Weighted cluster bounds for the t–J model on the Shastry–Sutherland lattice at n = 7/8

Spin-½ electrons move on an infinite two-dimensional lattice with sites A, B, C and D in each cell, and the operators c are projected so that no site is doubly occupied. Each cell's bonds, with the far end's cell offset in brackets, are of two types:
  α (sides): A–B, A–C, B–D, C–D, B–A(1,0), D–C(1,0), C–A(0,1), D–B(0,1), with t = 1, J = 0.4
  β (dimers): A–D, B–C(1,−1), with t = 2, J = 1.6
Each site has five bonds.

  H = Σ_bonds [−t T_ij + J(S_i·S_j − (1/4) n_i n_j)],

with T_ij = Σ_σ (c†_iσ c_jσ + h.c.), n_i = n_i↑ + n_i↓ and S_i the spin at i. There are n = 7/8 electrons per site, or 7/2 per cell, and e is the ground-state energy per site. How well do clusters of 2 to 10 sites bound e from below?

Bounds are rounded outwards (lower ones down, upper ones up), and a tiny safety margin can shift even round values. Unless stated otherwise, gaps and percentages come from the printed numbers.

Single bonds. Sharing each site's terms equally among its bonds writes H − μ Σ n_i, with μ = 3, as a sum of two-site operators h.
  α, 8 per cell: h = −T_12 + 0.4 S_1·S_2 − 0.1 n_1 n_2 − 0.6(n_1 + n_2). With N = 0 to 2 electrons the lowest levels are 0, −1.6 and −1.6.
  β, 2 per cell: h = −2 T_12 + 1.6 S_1·S_2 − 0.4 n_1 n_2 − 0.6(n_1 + n_2). The levels are 0, −2.6 and −2.8.
A cell has ⟨Σ n_i⟩ = 3.5, so e ≥ [8 × (−1.6) + 2 × (−2.8) + 3 × 3.5]/4 = −1.9750.

Upper bounds come from trial states. Uncorrelated sites, filled at random, have energy −0.30625. A Fermi sea with one fixed spin direction on each site in a doubled cell (a net spin of 0.04 per site, densities that differ by up to 0.40 on equivalent sites) gives e ≤ −0.7856. Separate strips holding 13/15 of the bonds, in matrix-product states of bond dimension 120, give e ≤ −1.2666. A gap is the distance from a lower bound to −1.2666, relative to the energy −0.30625 + 1.2666 ≈ 0.9604 gained over the uncorrelated sites.

Anderson's clusters. Averaging a ground state over the lattice's symmetries keeps its energy and gives equivalent terms equal means. All sites are equivalent. So if a cluster operator h has the same total coefficient, for each type of term, as one cell of H − μ Σ n_i, then 4e − 3.5μ = ⟨h⟩, which is at least the lowest level λ of h over all sectors of particle number and Sᶻ. Each bound has its own best μ, and a cluster's means refer to a mixture of the lowest states of h with the right density. The table gives the lower bound on e when each total is shared equally, and when the shares are optimized. Sites are named by position, so B10 is site B of cell (1,0).
row | sites | shape | bonds | largest sector | equal weights | optimized | gap | seconds
(a) | A00 B00 D00 | triangle | 2α 1β | 6 | −1.5797 | −1.5751 | 32% | <0.1
(b) | A01 B01 D01 C10 | triangle, one dangling site | 2α 2β | 12 | −1.6106 | −1.4681 | 21% | <0.1
(c) | A00 B00 C00 D00 | two triangles | 4α 1β | 12 | −1.4945 | −1.4831 | 23% | <0.1
(d) | A00 B00 D00 B01 C10 | two triangles | 4α 2β | 30 | −1.5909 | −1.4544 | 20% | 0.1
(e) | A00 B00 C00 D00 B01 | two triangles, one dangling site | 5α 1β | 30 | −1.5366 | −1.4684 | 21% | 0.1
(f) | A01 B01 D01 B02 C10 C11 | two triangles, one dangling site | 4α 3β | 90 | −1.5914 | −1.4471 | 19% | 0.2
(g) | A00 B00 C00 D00 B01 C10 | three triangles | 6α 2β | 90 | −1.5427 | −1.4267 | 17% | 0.2
(h) | A01 B01 D01 B02 C10 A11 C11 | three triangles, 4-ring | 7α 3β | 210 | −1.5339 | −1.4287 | 17% | 0.6
(i) | B01 C10 A11 B11 C11 D11 B12 | three triangles, one dangling site | 7α 2β | 210 | −1.5711 | −1.4259 | 17% | 0.4
(j) | A01 B01 D01 B02 C10 A11 C11 D11 | four triangles, 4-ring | 8α 4β | 560 | −1.4720 | −1.4207 | 16% | 0.3
(k) | B01 C10 A11 B11 C11 D11 B12 C21 | four triangles | 8α 3β | 560 | −1.5850 | −1.3955 | 13% | 0.6
(l) | A01 B01 C01 D01 B02 C10 A11 C11 D11 | five triangles, 4-ring | 10α 4β | 1680 | −1.4654 | −1.3960 | 13% | 3
(m) | A00 B00 C00 D00 A01 B01 D01 C10 A11 | five triangles, 4-ring | 11α 3β | 1680 | −1.4718 | −1.3939 | 13% | 6
(n) | A01 B01 D01 A02 B02 D02 C10 A11 C11 D11 | five triangles, 4-ring | 10α 5β | 4200 | −1.4654 | −1.3866 | 12% | 8
(o) | A01 B01 C01 D01 B02 C10 A11 B11 C11 D11 | six triangles, 4-ring | 12α 4β | 4200 | −1.4461 | −1.3863 | 12% | 6
With equal weights (b), (d), (e), (f), (g), (h), (i) and (k) each lose to some smaller cluster. Optimized, (g) with 6 sites beats every equal-weight row. At equal size, optimized (b) beats (c), (i) beats (h) and (k) beats (j) despite having fewer bonds.

Number the sites as listed, from 1. Row (a) has bonds α 12 23, β 13. Its optimized weights, at μ = 4.6, round to
  h = −8(T_12 + T_23)/2 − 4 T_13 + 3.2(S_1·S_2 + S_2·S_3)/2 + 3.2 S_1·S_3 − 0.8(n_1 n_2 + n_2 n_3)/2 − 0.8 n_1 n_3 − 11.2(n_1 + n_3)/2 − 7.2 n_2.
With 0, 1, 2, … electrons the lowest levels are about 0.00, −14.18, −22.400, −22.400. The proved minimum gives e ≥ [−22.4001 + 4.6 × 3.5]/4 ≥ −1.5751.

Row (f) has bonds α 12 23 34 36, β 13 25 46. Its optimized weights, at μ = 3.49, round to
  h = −1.82 T_12 − 2 T_23 − 4.18(T_34 + T_36)/2 − 3.68 T_13 − 0.46 T_25 + 0.14 T_46 + 0.22 S_1·S_2 + 0.95 S_2·S_3 + 2.03(S_3·S_4 + S_3·S_6)/2 + 1.98 S_1·S_3 + 0.92 S_2·S_5 + 0.3 S_4·S_6 + 0.55 n_1 n_2 − 1.29 n_2 n_3 − 0.06(n_3 n_4 + n_3 n_6)/2 − 2.97 n_1 n_3 + 1.04 n_2 n_5 + 1.13 n_4 n_6 − 1.61 n_1 − 3.6 n_2 − 3.42 n_3 − 4.5(n_4 + n_6)/2 − 0.83 n_5.
The levels are about 0.00, −8.62, −14.37, −16.40, −17.82, −18.004, −18.002. The proved minimum gives e ≥ [−18.0042 + 3.49 × 3.5]/4 = −1.4473. A separate certificate, not shown, has less rounded coefficients, and its own minimum over all particle numbers gives −1.4471.

Row (g) has bonds α 12 13 24 34 45 46, β 14 56. Its optimized weights, at μ = 3, round to
  h = −1.32(T_12 + T_13)/2 − 3.15(T_24 + T_34)/2 − 3.53(T_45 + T_46)/2 − 4.01 T_14 + 0.01 T_56 − 0.71(S_1·S_2 + S_1·S_3)/2 + 1.42(S_2·S_4 + S_3·S_4)/2 + 2.49(S_4·S_5 + S_4·S_6)/2 + 2.73 S_1·S_4 + 0.47 S_5·S_6 + 1.15(n_1 n_2 + n_1 n_3)/2 − 1.06(n_2 n_4 + n_3 n_4)/2 − 0.89(n_4 n_5 + n_4 n_6)/2 − 2.44 n_1 n_4 + 1.64 n_5 n_6 − 2.3 n_1 − 3.54(n_2 + n_3)/2 − 2.79 n_4 − 3.37(n_5 + n_6)/2.
The levels are about 0.00, −7.98, −12.65, −14.30, −15.61, −16.215, −16.211. The proved minimum gives e ≥ [−16.2149 + 3 × 3.5]/4 ≥ −1.4288. A separate certificate with less rounded coefficients gives −1.4267.

Row (k) has bonds α 13 23 34 35 46 56 67 68, β 12 36 78. In its certificate, at μ = 2.82, h is the sum over rows of the coefficient times the average of the operators.
operators | equal share | mean at equal shares (uncertified) | optimized coefficient, rounded
T_ij on α bonds, total −8:
  T_13, T_23, T_67, T_68 | 1/2 | 0.24 | −6.08
  T_34, T_35, T_46, T_56 | 1/2 | 0.32 | −1.92
T_ij on β bonds, total −4:
  T_12, T_78 | 2/3 | 0.11 | −1.5
  T_36 | 1/3 | 0.54 | −2.5
S_i·S_j on α bonds, total 3.2:
  S_1·S_3, S_2·S_3, S_6·S_7, S_6·S_8 | 1/2 | −0.04 | 2.58
  S_3·S_4, S_3·S_5, S_4·S_6, S_5·S_6 | 1/2 | −0.18 | 0.62
n_i n_j on α bonds, total −0.8:
  n_1 n_3, n_2 n_3, n_6 n_7, n_6 n_8 | 1/2 | 0.68 | −0.47
  n_3 n_4, n_3 n_5, n_4 n_6, n_5 n_6 | 1/2 | 0.61 | −0.33
S_i·S_j on β bonds, total 3.2:
  S_1·S_2, S_7·S_8 | 2/3 | −0.67 | 0.13
  S_3·S_6 | 1/3 | −0.20 | 3.07
n_i n_j on β bonds, total −0.8:
  n_1 n_2, n_7 n_8 | 2/3 | 0.89 | −1.82
  n_3 n_6 | 1/3 | 0.46 | 1.02
n_i, total −11.28:
  n_1, n_2, n_7, n_8 | 1/2 | 0.95 | −2.07
  n_3, n_6 | 1/4 | 0.73 | −8.27
  n_4, n_5 | 1/4 | 0.88 | −0.94
The levels are about 0.00, −7.51, −11.97, −13.24, −14.35, −14.91, −15.453, −15.453, −15.456. The proved minimum gives e ≥ [−15.4559 + 2.82 × 3.5]/4 ≥ −1.3965. A separate certificate with less rounded coefficients gives −1.3955. Equal weights let ⟨S_3·S_6⟩ exceed ⟨S_1·S_2⟩ by 0.47, and the optimum brings both to about −0.46.

Reweighting (k) gains 0.1895, or 60% of its gap at equal weights. By the unrounded bounds of separate runs, reweighting only S_i·S_j gives 96% of that gain, only T_ij gives 56%, only n_i n_j gives 52% and only n_i gives 52%. Reweighting all but S_i·S_j gives 62%, all but T_ij gives 97%, all but n_i n_j gives over 99% and all but n_i gives over 99%.

The gap 0.1289 of (k) splits among the terms of H by the difference of their uncertified means:
term | coefficient per site | mean in the bound | in the best trial state | part of the gap
T_ij on α bonds | −2 | 0.209 | 0.145 | 0.128
T_ij on β bonds | −1 | 0.243 | 0.227 | 0.016
S_i·S_j on α bonds | 0.8 | −0.084 | −0.035 | 0.039
n_i n_j on α bonds | −0.2 | 0.751 | 0.758 | −0.001
S_i·S_j on β bonds | 0.8 | −0.459 | −0.524 | −0.052
n_i n_j on β bonds | −0.2 | 0.751 | 0.757 | −0.001

Result: −1.3863 ≤ e ≤ −1.2666, a gap of 12%. The lower bound comes from row (o), by a separate certificate that is not shown. The best mean-field energy found, −0.7856, is too high by 0.4810 to 0.6007.